Gap of a valence-bond solid of spins 3/2 and 1

An infinite chain repeats the sites A, B, C, D, E, of spins 3/2, 1, 3/2, 3/2, 3/2. H = Σhᵢ has P(5/2) on AB, P(5/2) on BC, P(2) + (1/2)P(3) on CD, P(3) on DE and P(2) + (1/2)P(3) on EA, where P(J) projects two neighbours on total spin J. Bound the bulk gap Δ.

All bounds are rounded outwards (lower ones down, upper ones up). The percentage width comes from the printed bounds, as does the percentage after “at least”, which is rounded down.

The ground state Ω has n = 1, 1, 2, 1, 2 spin-½ singlets on AB, BC, CD, DE, EA, which caps J at 3/2, 3/2, 1, 2, 1, and is unique by the AKLT argument. With x = Sᵢ·Sᵢ₊₁:
AB, BC: J = 1/2, 3/2, 5/2 has x = −5/2, −1, 3/2, so h = (2x + 5)(x + 1)/20
CD, EA: J = 0, 1, 2, 3 has x = −15/4, −11/4, −3/4, 9/4, so h = −(4x + 15)(4x + 11)(12x − 31)/3840
DE: J = 0, 1, 2, 3 has x = −15/4, −11/4, −3/4, 9/4, so h = (4x + 15)(4x + 11)(4x + 3)/5760

Upper bounds. The single mode ΣuᵢSᵢᶻΩ is orthogonal to Ω. Sᵢᶻ raises a bond's total spin J by at most 1, so the bond costs K|uᵢ − uᵢ₊₁|², with K the product of the top J's probability, the mean squared matrix element and the first penalty. Correlations are ⟨SᵢᶻSⱼᶻ⟩ = (Sᵢ+1)(Sⱼ+1)/3 times −n/(n+2) for each bond between.
bond | J: probability | squared element | K | −n/(n+2)
AB | 1/2: 4/9, 3/2: 5/9 | 3/2 → 5/2: 3/10 | 1/6 | −1/3
BC | 1/2: 4/9, 3/2: 5/9 | 3/2 → 5/2: 3/10 | 1/6 | −1/3
CD | 0: 3/8, 1: 5/8 | 1 → 2: 2/3 | 5/12 | −1/2
DE | 0: 1/6, 1: 5/12, 2: 5/12 | 2 → 3: 7/20 | 7/48 | −1/3
EA | 0: 3/8, 1: 5/8 | 1 → 2: 2/3 | 5/12 | −1/2
For uᵢ = (−1)ⁱ a cell has energy 21/4 and squared norm 5887/321, so Δ ≤ 963/3364. Multiplying uᵢ by 0, 3, 0, 2, 2 on A, B, C, D, E changes these to 26/3 and 10138/321, so Δ ≤ 0.275. Optimizing a plane wave that alters Ω's matrix-product tensors on 1, 2, 3, 4 sites (16, 60, 202, 646 parameters, 2 s) gives Δ ≤ 0.275, 0.2467, 0.2448, 0.2445 at a phase per cell of π. On 3 sites, waves with Sᶻ = 0, 1, 2 give 0.2448, 0.2448, 0.547.

On three sites the penalized spins of the two bonds overlap by 6j symbols. The lowest sectors of h₁ + h₂ with several states in which both bonds can be penalized:
sites | total spin | bond spins | overlaps | least nonzero level
ABC | 1 | 5/2 × 5/2 | [[1/10]] | 9/10
ABC | 2 | 5/2 × 5/2 | [[3/10]] | 7/10
ABC | 3 | 5/2 × 5/2 | [[3/5]] | 2/5
BCD | 1 | 5/2 × 2 | [[√5/10]] | 20E² − 40E + 19 = 0, E = (10 − √5)/10
BCD | 2 | 5/2 × 2,3 | [[√35/10,√2/10]] | 200E³ − 500E² + 328E − 63 = 0, E = 0.3690
BCD | 3 | 5/2 × 2,3 | [[2√5/5,√5/5]] | 10E² − 25E + 11 = 0, E = (25 − √185)/20
CDE | 3/2 | 2,3 × 3 | [[√35/20], [1/20]] | 800E³ − 2000E² + 1529E − 364 = 0, E = 0.4962
CDE | 5/2 | 2,3 × 3 | [[√10/5], [1/5]] | 50E³ − 125E² + 79E − 14 = 0, E = 0.3121
CDE | 7/2 | 2,3 × 3 | [[√3/2], [1/2]] | 8E² − 20E + 9 = 0, E = (5 − √7)/4
EAB has the same least levels as BCD.
DEA has the same least levels as CDE.
Over all sectors, listed or not, the nonzero levels are at least 2/5 on ABC; 0.3689 on BCD and EAB; 0.312 on CDE and DEA. As H² ≥ Σ(hᵢ + hᵢ₊₁)² − Σhᵢ², and h² is at most its largest weight times h, H² ≥ γH holds with γ, set by DE, equal to 0.312 + 0.312 − 1, which is not positive.

Lower bounds. Let εₘ be the least nonzero level of m consecutive terms with open ends. Terms more than 1 apart commute, so their products are ≥ 0, and ‖h‖ ≤ 1. Squaring the block and adding its translates, as Knabe did, then gives Δ ≥ (mεₘ − 1)/(m − 1). Gosset and Mozgunov's weights j(m + 1 − j) on the terms give (28/27)(ε₆ − 3/28) at m = 6. More flexibly, a semidefinite program makes Σᵢⱼhᵢhⱼ/(m − |i − j|) − γΣhᵢ/m + Y⊗1 − 1⊗Y ≥ 0 on the block, where Y acts on the excited states of m − 1 terms, within each total spin. Over all translates Y cancels and only distant products are missing, so H² ≥ γH and Δ ≥ γ.
m | largest matrix | εₘ ≥ | its total spin and sites | Knabe | Gosset–Mozgunov | unknowns in Y | γ | seconds
2 | 4 | 0.3120 | 5/2, CDE | none | none | 7 | fails (≈ −0.25) | 0.04
3 | 11 | 0.2988 | 3/2, BCDE | none | none | 70 | 0.176 | 0.2
4 | 30 | 0.2835 | 2, BCDEA | 0.0446 | 0.0994 | 687 | 0.2395 | 0.7
5 | 100 | 0.2745 | 2, BCDEAB | 0.0931 | 0.143 | 6995 | 0.2433 | 58
6 | 336 | 0.2701 | 5/2, ABCDEAB | 0.124 | 0.168 | – | not run | 1

What mattered at m = 4. Each version of that inequality is limited by a worst block state (uncertified), whose products at distance 0, 1, … add up to about the best γ, in units of its energy. With Y = 0 it has 16, 34, 34, 16% of its energy on successive terms (averaged over degenerate states), whereas Y forces equal shares, on average over where the block starts.
version | % of its energy in the leading parts of h | products by distance | γ
Y = 0 | DE(3): 37, CD(2): 23, EA(2): 23, AB(5/2): 7, the rest: 10 | 0.9878, −0.9932, 0.0977, 0.0018 | 0.0940
no products beyond distance 1 | DE(3): 24, CD(2): 21, EA(2): 21, AB(5/2): 16, the rest: 18 | 0.9857, −0.9547 | 0.0310
full | DE(3): 25, CD(2): 21, EA(2): 21, AB(5/2): 16, the rest: 17 | 0.993, −0.847, 0.091, 0.003 | 0.2395

So 0.2433 ≤ Δ ≤ 0.2445, a width of 0.49% of the upper bound. The bound from the best explicit u above is too high by at least 12%.